Three proposed lower bounds for 6 spin-polarized electrons in a 2D trap

In the 2D continuum and in oscillator units, 6 spin-polarized electrons have H = Σ (pᵢ² + rᵢ²)/2 + Σ 3/rᵢⱼ, with 15 pairs. E is the lowest energy.
Test these claims.
(a) Use 1/r ≥ 3/(2·3.1) − r²/(2·3.1³) and Σ rᵢⱼ² ≤ 6Σ rᵢ², then fill the softened oscillator: E ≥ 14·√(1 − 18/3.1³) + 67.5/3.1.
(b) Use 1/r ≥ 3/(2·3.1) − r²/(2·3.1³). Each electron's 5 partners reduce its spring constant by 15/3.1³, and the terms rᵢ·rⱼ average to zero, so E ≥ 14·√(1 − 15/3.1³) + 67.5/3.1.
(c) The ground state without repulsion, at 14, has a mean rᵢⱼ² of 5.2. By Jensen's inequality E ≥ 14 + 45/√5.2.

Final and intermediate bounds are rounded outwards (lower ones down, upper ones up) unless marked otherwise, with their coefficients rounded in the safe direction. Gaps come from the printed bounds.

1. A determinant. Fill the unit oscillator's orbitals, labelled by right and left circular quanta: (0,0) (1,0) (0,1) (2,0) (1,1) (0,2) for all spins parallel. The pair distribution follows from the form factors ⟨a|e^(ik·r)|b⟩, quoted without e^(−x/2), where x = k²/2. Each mode contributes the Laguerre polynomial Lₙ(y) on the diagonal, and the squared modulus (m!/n!)y^(n−m)[Lₘ^(n−m)(y)]² between m < n quanta, with y = x/2.
The diagonal form factors sum to 6 − 4x + x²/2, whose square is 36 − 48x + 22x² − 4x³ + x⁴/4.
Exchange removes the sum of all squared moduli, 6 + 4x² − x³ + x⁴/4.
Halving the rest, Σ⟨e^(ik·rᵢⱼ)⟩ = (15 − 24x + 9x² − 3x³/2)e^(−x). By Fourier transformation, xʲe^(−x) adds to ⟨rˢ⟩ the Gaussian's value times (−s/2)(1 − s/2)…(j − 1 − s/2).
In Σ⟨1/rᵢⱼ⟩ the powers of x count as 1, 1/2, 3/4, 15/8 times √(π/2), which gives (15 − 12 + 27/4 − 45/16)·√(π/2) ≤ 8.6949.
No particle can lose a quantum, so the centre of mass is in its ground state, and the relative motion has the oscillator energy 8 + 5 = 13, half of it kinetic.

2. The upper bound. Stretching only the relative coordinates by t gives ⟨H⟩ ≤ 1 + 13/(2t²) + 13t²/2 + 26.085/t. At t = 1.4, E ≤ 35.69.

3. A bound that holds. 1/r is convex in r², so 1/r ≥ 3/(2d) − r²/(2d³) for any d > 0, which leaves a solvable oscillator. The sum of rᵢⱼ² is the particle number times the sum of squared distances from the centre of mass, so only the relative modes soften, to a frequency Ω. Here Ω² = 1 − 18/d³ and the constant is 67.5/d. Filling shells, the relative modes give at least 13Ω. At and near the optimized d:
d = 2.7: Ω = √(1 − 18/2.7³) ≥ 0.2924 and E ≥ 1 + 13·0.2924 + 67.5/2.7 ≥ 29.80
d = 3: Ω = √(1 − 18/3³) ≥ 0.5773 and E ≥ 1 + 13·0.5773 + 67.5/3 ≥ 31.00
d = 3.8: Ω = √(1 − 18/3.8³) ≥ 0.8197 and E ≥ 1 + 13·0.8197 + 67.5/3.8 ≥ 29.41

4. The claims.
(a) comes to 30.58 (rounded down), and is sound. It softens the centre of mass too, which step 3 avoids.
(b) comes to about 31.64, which the bounds here don't decide. The argument fails. Σ rᵢ·rⱼ over pairs can be as low as −Σ rᵢ²/2, which replaces 5 by 6 for the relative modes.
(c) comes to about 33.73, which the bounds here don't decide. The argument fails. Jensen's inequality needs the mean rᵢⱼ² of the interacting state, which is free to expand.

Result: 31.00 ≤ E ≤ 35.69. Relative to the trial energy's rise above the free level, 35.69 − 14 = 21.69, the gaps are 21.6% (tangent) and 23.6% (claim (a)).